Octupole sum rules for the m = 3 state of planar hydrogen, and the bounds that they give

In atomic units and the continuum, H = −½∇² − 1/r in the plane, and ψ is its nodeless state with m = 3, of energy E = −2/49. The operator W = (x + iy)³ raises its angular momentum by 3. Let w be the weights of the normalized Wψ on the levels of H, continuum included, and ω their energies above E, in units of 2|E|. From the sums t_k = Σw/ωᵏ, bound X = Σww′/(ω + ω′), this channel's dispersion sum for two such systems; and the weight C in the continuum. Bounds are rounded outwards. Widths are taken from the printed bounds; other table entries, intermediate steps and diagnostics use unrounded values.

With s = 2r/7, the reduced radial function of Wψ is g = s^(13/2) e⁻ˢ, with the moments ⟨s⁻²⟩ = 1/39, ⟨s⁻¹⟩ = 2/13, ⟨s⟩ = 7, ⟨s²⟩ = 105/2 and ⟨s³⟩ = 420. In its channel, K = (H − E)/(2|E|) acts as K sʲg = [(j + 3)sʲ⁻¹ − ½j(j + 12)sʲ⁻²]g. Its lowest levels are ω₁ = ½(1 − (7/13)²) = 60/169 and ω₂ = ½(1 − (7/15)²) = 88/225, and the continuum starts at ½. Since Kg = 3g/s, t₋₁ = 6/13 and t₋₂ = 3/13.

Inverse powers stay polynomial (Dalgarno–Lewis). Matching from the top power down gives K⁻¹g = (13/24 + s/4)g, K⁻²g = (1937/2880 + 149s/480 + s²/20)g and K⁻³g = (386893/345600 + 29761s/57600 + 239s²/2400 + s³/120)g. So t₁ = 13/24 + 7/4 = 55/24, t₂ = ‖K⁻¹g‖²/‖g‖² = 169/576 + 91/48 + 105/32 = 3151/576, and likewise t₃ = 930659/69120, t₄ = 281408551/8294400 and t₅ = 86671987739/995328000. All sums to t₁₈ take 34 ms in exact arithmetic. They are moments in u = 1/ω, which lies between 0 and 169/60. Gauss's rule with k free nodes matches 2k moments, and Radau's, with one more node fixed, matches 2k + 1. If a function's next derivative keeps one sign, so does the error of either.

For X, the kernel uu′/(u + u′) has negative even derivatives in each variable, so Gauss's rule for w is too high. That for wω, with the kernel u²u′²/(u + u′), is too low. One node each gives 1/(2t₋₁) = 13/12 ≤ X ≤ t₁/2 = 55/48. Two nodes for w are the roots of 17/4 − 509u/120 + u², with 0.3285 at 1.623 and 0.6715 at 2.619. So X ≤ 0.3285²×0.81145 + 2×0.3285×0.6715×1.0020 + 0.6715²×1.3094 ≈ 1.121. For wω they are 0.1685 at 1.480 and 0.2930 at 2.561.
k | last sum used | lower | upper | width/X
1 | t₁ | 1.083 | 1.146 | 5.6%
2 | t₃ | 1.1187 | 1.1201 | 0.13%
3 | t₅ | 1.119548 | 1.119582 | 0.0030%
4 | t₇ | 1.11956914 | 1.11957013 | 8.8×10⁻⁵%
The closed-form spectrum gives X = 1.11957 to six digits (uncertified).

The continuum is u ≤ 2. Under the weights w, u has mean 55/24 and variance 3151/576 − (55/24)² = 7/32. By Cantelli, C ≤ (7/32)/(7/32 + (7/24)²) = 18/25 = 0.72. With k = 2, the rule that has a node at 2 puts the rounded weights 0.0676 at 1.141, 0.4508 at 2.000 and 0.4817 at 2.726. Its weight below 2, without and with that node, encloses C (Chebyshev–Markov–Stieltjes). The width is that node's weight.
k | last sum used | lower | upper | width/C
1 | t₂ | 0 | 0.720 | 279%
2 | t₄ | 0.067 | 0.519 | 175%
3 | t₆ | 0.070 | 0.514 | 172%
4 | t₈ | 0.118 | 0.423 | 118%
5 | t₁₀ | 0.132 | 0.405 | 106%
6 | t₁₂ | 0.139 | 0.397 | 100%
The closed-form spectrum gives C = 0.257637 to six digits (uncertified).